Ground state of 14 particles with the Yukawa repulsion exp(−r)/r in a 2D harmonic trap

14 identical classical particles move in 2 dimensions, each with the energy U = ρ²/2 at distance ρ from the centre. Each of the 91 pairs adds v = exp(−r)/r, with r the straight-line distance. Enclose the lowest energy E₀ over all configurations.

Bounds are rounded outwards (lower ones down, upper ones up). Gaps come from the printed bounds, and shares of the gap are rounded so that they add up.

The tangent in r² at r = 1.85 gives v ≥ 0.2061 − 0.035388r² (rounded outwards). As Σ_pairs r² ≤ 14 Σρ², each particle is left with U − 0.495432ρ² ≥ 0, and E₀ ≥ 18.75. A regular 14-gon at ρ = 1.51 has the distances 0.672, 1.31, 1.883, 2.361, 2.721, 2.944, 3.02. Unrounded, they give v = 0.760, 0.206, 0.0808, 0.0399, 0.0242, 0.0179, 0.0162, with U = 1.1401, so E₀ ≤ 31.88.

The best of 600 numerical descents (2 mirror lines), with its particles grouped by ρ, and with distances and energies from the unrounded positions:
particles | ρ | azimuths φ (°) | nearest r | ΣU | Σv within
4 | 0.65 to 0.68 | 54 144 234 324 | 0.945 | 0.8923509 | 2.0408444
10 | 1.56 to 1.73 | 0 35 72 108 144 180 215 252 288 324 | 1 to 1.03 | 13.6047560 | 4.6969004
Pairs between rows add 5.8100494. The total, verified and rounded up, gives E₀ ≤ 27.0450.

Let K(x, x′) = Σ_m K_m(ρ, ρ′) cos m(φ − φ′). If each K_m is a positive semidefinite form in a few functions of ρ, then Σ_ij K, with i = j included, is a sum of squares. Subtracting it and sharing the one-body terms among the pairs gives E₀ ≥ 91 min [v − 2K(x, x′) + W(x) + W(x′)] with W = [U − K(x, x)]/13. With functions adapted to the trial configuration above, a semidefinite program picks K at sampled positions, and the minimum is then bounded rigorously on small cells, and far out by the growth of U. Its dual, the relaxed optimum, is a pair distribution that no configuration need have. The table gives its (uncertified) particle count and mean ρ in zones cut midway between the rows above. Gaps are relative to 14a|v′(a)| = 10.3, with a = 1.00 the median nearest distance.
functions for m = 0, 1, … | relaxed optimum | lower bound | gap | seconds
3 1 1 1 | 10.42 at 0.94, 3.58 at 1.89 | 21.74 | 52% | 6.1
4 2 2 1 1 1 | 2.06 at 0.31, 11.94 at 1.46 | 25.32 | 17% | 7.3
5 3 3 2 2 2 1 1 1 | 4.74 at 0.74, 9.26 at 1.67 | 26.716 | 3.2% | 8.7
7 5 5 4 4 3 3 2 2 1 1 1 | 4.44 at 0.71, 9.56 at 1.67 | 27.0112 | 0.33% | 11
9 7 6 6 6 5 5 4 4 3 3 3 2 2 2 1 1 | 4.39 at 0.71, 9.61 at 1.67 | 27.0210 | 0.23% | 17

A harmonic costs nothing on a thin ring where its own sum vanishes. On the trial's largest row, the unrounded angles give Σ_ij cos m(φ − φ′) = 0, 0.0006, 0, 0.02, 0, 0.03, 0, 0.01, 0, 99.78, 0, 0.02, 0, 0.2 for m = 1 to 14. Of the best kernel's gap of 0.0240 (with shares from unrounded values), 48% is the trial's Σ_ij K, led by m = 0 (42%). Passing from sampled positions to whole cells loses 21%, and the rest is pairs above the minimum.

The number n of particles with ρ < 1.125 is 4 in the trial and 4.39 in the best kernel's relaxed optimum. Once n is fixed, pairs with two, one or no particles there can have separate minima. For n = 4 a new kernel gives 6 × 0.2844186 + 40 × 0.2967914 + 45 × 0.2990394 ≥ 27.0349. One more kernel is made for n = 0 to 3 together and one for n = 5 to 14 together (48 s in all), and each n takes the best bound from any kernel, the earlier ones included:
n | E, at least
0 to 1 | 27.2708
2 | 27.2060
3 | 27.1193
4 | 27.0349
5 | 27.0434
6 | 27.1040
7 to 14 | 27.1621
Bounds above 27.0450 rule out all but n = 4 and 5 for a ground state. In all, 27.0349 ≤ E₀ ≤ 27.0450, a gap of 0.098% against the tangent's 81%.